Where Temple's bound loses for ¹A₁, ³B₂ and ¹B₂ in He₂H³⁺ (isosceles triangle with apex angle 120°, R = 2.5 bohr)

Two electrons move in the continuum around fixed nuclei: He(1) and He(2) are each a distance R from H, at an angle of 120°, where R = 2.5. In atomic units Ĥ = h₁ + h₂ + 1/r₁₂, with h = −∇²/2 − 2/r_He(1) − 1/r_H − 2/r_He(2). Energies omit the nuclear repulsion, 2·2/2.5 + 4/4.33 ≈ 2.524. The point group is C2v, with He(1) at (0, 2.17, −0.25), H at (0, 0, 1.00) and He(2) at (0, −2.17, −0.25). In each of the sectors ¹A₁ (totally symmetric), ³B₂ (transforming like y) and ¹B₂, the levels are E₀ ≤ E₁ ≤ …, with each multiplet counted once. How is a trial function's residual spread over kinetic energy, and what does weighting it gain?

Bounds are rounded outwards (lower ones and ρ down, upper ones up), and gaps and percentages come from the printed numbers. Gaps, w and w·m are rounded up, and shares of ‖r‖² down.

Certified lower bounds on the levels of h include −2.8851 (1a₁), −2.8658 (1b₂), −1.9983 (2a₁) and −1.4434 (3a₁). Their sums bound the levels of Ĥ, as the repulsion is positive. Bazley's projection, 1/r₁₂ ≥ (Q r₁₂ Q)⁻¹ with Q spanned by the pairs of 27 orbitals, restores part of it:

sector | some low configurations without repulsion | Bazley's E₀ ≥ | Bazley's E₁ ≥
¹A₁ | (1a₁)² −5.7702, (1b₂)² −5.7316, 1a₁ 2a₁ −4.8834 | −5.5113 | −4.7851
³B₂ | 1a₁ 1b₂ −5.7509, 1b₂ 2a₁ −4.8641, 1b₂ 3a₁ −4.3092 | −5.5108 | −4.4753
¹B₂ | 1a₁ 1b₂ −5.7509, 1b₂ 2a₁ −4.8641, 1b₂ 3a₁ −4.3092 | −4.7866 | −4.4044

For a normalized ψ of K symmetrized correlated Gaussians, λ = ⟨Ĥ⟩ is an upper bound and r = (Ĥ − λ)ψ is the residual. If λ < ρ ≤ E₁, then (Ĥ − E₀)(Ĥ − ρ) ≥ 0, which gives Temple's E₀ ≥ λ − ‖r‖²/(ρ − λ). Even with half its kinetic energy, h is certified to stay above −6. So with T the electrons' kinetic energy and any s > 0, Ĥ + c ≥ (T + s)/2 for c = 12 + s/2. Dividing the product by Ĥ + c discounts the residual's short wavelengths, and gives the weighted bound E₀ ≥ λ − μ(ρ + c)/(ρ − λ) for a certified μ ≥ 2⟨r|(T + s)⁻¹|r⟩. Both norms are rounded up far enough to cover the rounding of λ.

Both norms come from m(t) = ⟨r|exp(−tT)|r⟩, in which kinetic energies above about 1/t are damped: ‖r‖² = m(0), and μ must be at least 2∫exp(−st)m(t)dt over t > 0. That integrand is convex, so trapezoids overestimate it, and any μ ≥ Σ w·m will do. The weight w is exp(−st) times the lengths of the intervals beside t, with 2/s for the unbounded one. Each sector's first table has m for several bases, and that sum for the largest, all rounded up. Its second compares some smaller bases' gaps with their error, estimated by the height δ of their λ above the best one.

¹A₁ has ρ = −4.786, s = 2 and c = 13:

t | m, K = 8 | m, K = 32 | m, K = 128 | w | w·m
0 | 2.74 | 0.598 | 0.0873 | 1.00×10⁻⁶ | 8.73×10⁻⁸
1×10⁻⁶ | not computed | not computed | 0.00658 | 5.00×10⁻⁶ | 3.29×10⁻⁸
5×10⁻⁶ | not computed | not computed | 0.00161 | 1.90×10⁻⁵ | 3.06×10⁻⁸
2×10⁻⁵ | not computed | 0.113 | 0.000654 | 9.50×10⁻⁵ | 6.22×10⁻⁸
0.0001 | 1.32 | 0.0282 | 0.000217 | 0.000480 | 1.05×10⁻⁷
0.0005 | 0.491 | 0.00953 | 6.61×10⁻⁵ | 0.00190 | 1.26×10⁻⁷
0.002 | 0.130 | 0.00337 | 2.39×10⁻⁵ | 0.00947 | 2.27×10⁻⁷
0.01 | 0.0308 | 0.000776 | 6.95×10⁻⁶ | 0.0471 | 3.28×10⁻⁷
0.05 | 0.00685 | 0.000165 | 1.55×10⁻⁶ | 0.172 | 2.67×10⁻⁷
0.2 | 0.00151 | 3.63×10⁻⁵ | 2.58×10⁻⁷ | 0.637 | 1.65×10⁻⁷
1 | 0.000213 | 3.94×10⁻⁶ | 1.32×10⁻⁸ | 0.244 | 3.23×10⁻⁹

The sum is at most 1.44×10⁻⁶. With μ = 1.44×10⁻⁶ and λ = −5.5094602 the gap is 1.44×10⁻⁶·8.214/0.7234602 ≤ 0.0000164, against Temple's 0.0873/0.7234602 ≤ 0.121. So E₀ ∈ [−5.5094766, −5.5094602].

K | λ | δ | ‖r‖² | μ | Temple gap/δ | weighted gap/δ
1 | −5.123 | 0.386 | 9.82 | 0.711 | 75 | 45
2 | −5.417 | 0.0925 | 8.58 | 0.198 | 147 | 28
4 | −5.485 | 0.0245 | 5.76 | 0.0502 | 336 | 24
8 | −5.5062 | 0.00326 | 2.74 | 0.00672 | 1167 | 24

³B₂ has ρ = −4.476, s = 2 and c = 13:

t | m, K = 8 | m, K = 32 | m, K = 128 | w | w·m
0 | 2.71 | 0.535 | 0.0828 | 1.00×10⁻⁶ | 8.28×10⁻⁸
1×10⁻⁶ | not computed | not computed | 0.00514 | 5.00×10⁻⁶ | 2.57×10⁻⁸
5×10⁻⁶ | not computed | not computed | 0.00111 | 1.90×10⁻⁵ | 2.11×10⁻⁸
2×10⁻⁵ | not computed | 0.0858 | 0.000382 | 9.50×10⁻⁵ | 3.63×10⁻⁸
0.0001 | 1.30 | 0.0228 | 0.000117 | 0.000480 | 5.62×10⁻⁸
0.0005 | 0.478 | 0.00658 | 4.01×10⁻⁵ | 0.00190 | 7.62×10⁻⁸
0.002 | 0.126 | 0.00221 | 1.57×10⁻⁵ | 0.00947 | 1.49×10⁻⁷
0.01 | 0.0299 | 0.000484 | 4.77×10⁻⁶ | 0.0471 | 2.25×10⁻⁷
0.05 | 0.00654 | 0.000109 | 1.08×10⁻⁶ | 0.172 | 1.86×10⁻⁷
0.2 | 0.00136 | 2.17×10⁻⁵ | 1.93×10⁻⁷ | 0.637 | 1.23×10⁻⁷
1 | 0.000144 | 1.83×10⁻⁶ | 1.62×10⁻⁸ | 0.244 | 3.96×10⁻⁹

The sum is at most 9.86×10⁻⁷. With μ = 9.86×10⁻⁷ and λ = −5.50896820 the gap is 9.86×10⁻⁷·8.524/1.03296820 ≤ 0.00000814, against Temple's 0.0828/1.03296820 ≤ 0.0802. So E₀ ∈ [−5.50897634, −5.50896820].

K | λ | δ | ‖r‖² | μ | Temple gap/δ | weighted gap/δ
2 | −5.417 | 0.0920 | 8.58 | 0.198 | 99 | 19
4 | −5.485 | 0.0240 | 5.76 | 0.0499 | 238 | 18
8 | −5.5060 | 0.00297 | 2.71 | 0.00644 | 886 | 18
16 | −5.50855 | 0.000418 | 1.16 | 0.000975 | 2688 | 19
32 | −5.508922 | 4.62×10⁻⁵ | 0.535 | 0.000120 | 11211 | 21

¹B₂ has ρ = −4.405, s = 2 and c = 13:

t | m, K = 16 | m, K = 64 | m, K = 256 | w | w·m
0 | 1.97 | 0.342 | 0.0633 | 5.00×10⁻⁶ | 3.17×10⁻⁷
5×10⁻⁶ | not computed | not computed | 0.00169 | 2.00×10⁻⁵ | 3.38×10⁻⁸
2×10⁻⁵ | not computed | 0.0703 | 0.000636 | 9.50×10⁻⁵ | 6.05×10⁻⁸
0.0001 | not computed | 0.0282 | 0.000237 | 0.000480 | 1.14×10⁻⁷
0.0005 | 0.470 | 0.0105 | 9.42×10⁻⁵ | 0.00190 | 1.79×10⁻⁷
0.002 | 0.177 | 0.00364 | 4.14×10⁻⁵ | 0.00947 | 3.93×10⁻⁷
0.01 | 0.0548 | 0.000821 | 1.38×10⁻⁵ | 0.0471 | 6.50×10⁻⁷
0.05 | 0.0106 | 0.000189 | 3.40×10⁻⁶ | 0.172 | 5.85×10⁻⁷
0.2 | 0.00238 | 3.95×10⁻⁵ | 6.05×10⁻⁷ | 0.637 | 3.86×10⁻⁷
1 | 0.000218 | 3.31×10⁻⁶ | 4.30×10⁻⁸ | 0.244 | 1.05×10⁻⁸

The sum is at most 2.73×10⁻⁶. With μ = 2.73×10⁻⁶ and λ = −4.7248459 the gap is 2.73×10⁻⁶·8.595/0.3198459 ≤ 0.0000734, against Temple's 0.0633/0.3198459 ≤ 0.198. So E₀ ∈ [−4.7249193, −4.7248459].

K | λ | δ | ‖r‖² | μ | Temple gap/δ | weighted gap/δ
2 | −4.581 | 0.144 | 6.22 | 0.202 | 245 | 69
4 | −4.659 | 0.0658 | 4.87 | 0.116 | 291 | 60
8 | −4.701 | 0.0238 | 3.60 | 0.0436 | 511 | 53

At most 2.72 m(t) of ‖r‖² can lie at kinetic energies T < 1/t, so the rest lies higher. That share is shown for the largest basis, using a lower bound on its ‖r‖². The table also gives the factors by which the error and the two norms fall as K grows, and the enclosure's width relative to the ionization energy (the ion's ground energy, from a separate trial function, less this level's upper bound: −2.884 + 5.509 = 2.625 for ¹A₁, −2.884 + 5.508 = 2.624 for ³B₂, −2.884 + 4.724 = 1.840 for ¹B₂).

sector | share of ‖r‖² | K | δ falls by | μ by | ‖r‖² by | width | seconds for the largest basis
¹A₁ | 1 − 2.72·0.00658/0.0871 ≥ 79% at T > 1000000 | 2 → 8 | 28 | 29 | 3.1 | 0.00062% | 26
³B₂ | 1 − 2.72·0.00514/0.0826 ≥ 83% at T > 1000000 | 8 → 32 | 64 | 54 | 5.1 | 0.00031% | 22
¹B₂ | 1 − 2.72·0.00169/0.0632 ≥ 92% at T > 200000 | 2 → 8 | 6.1 | 4.6 | 1.7 | 0.0040% | 74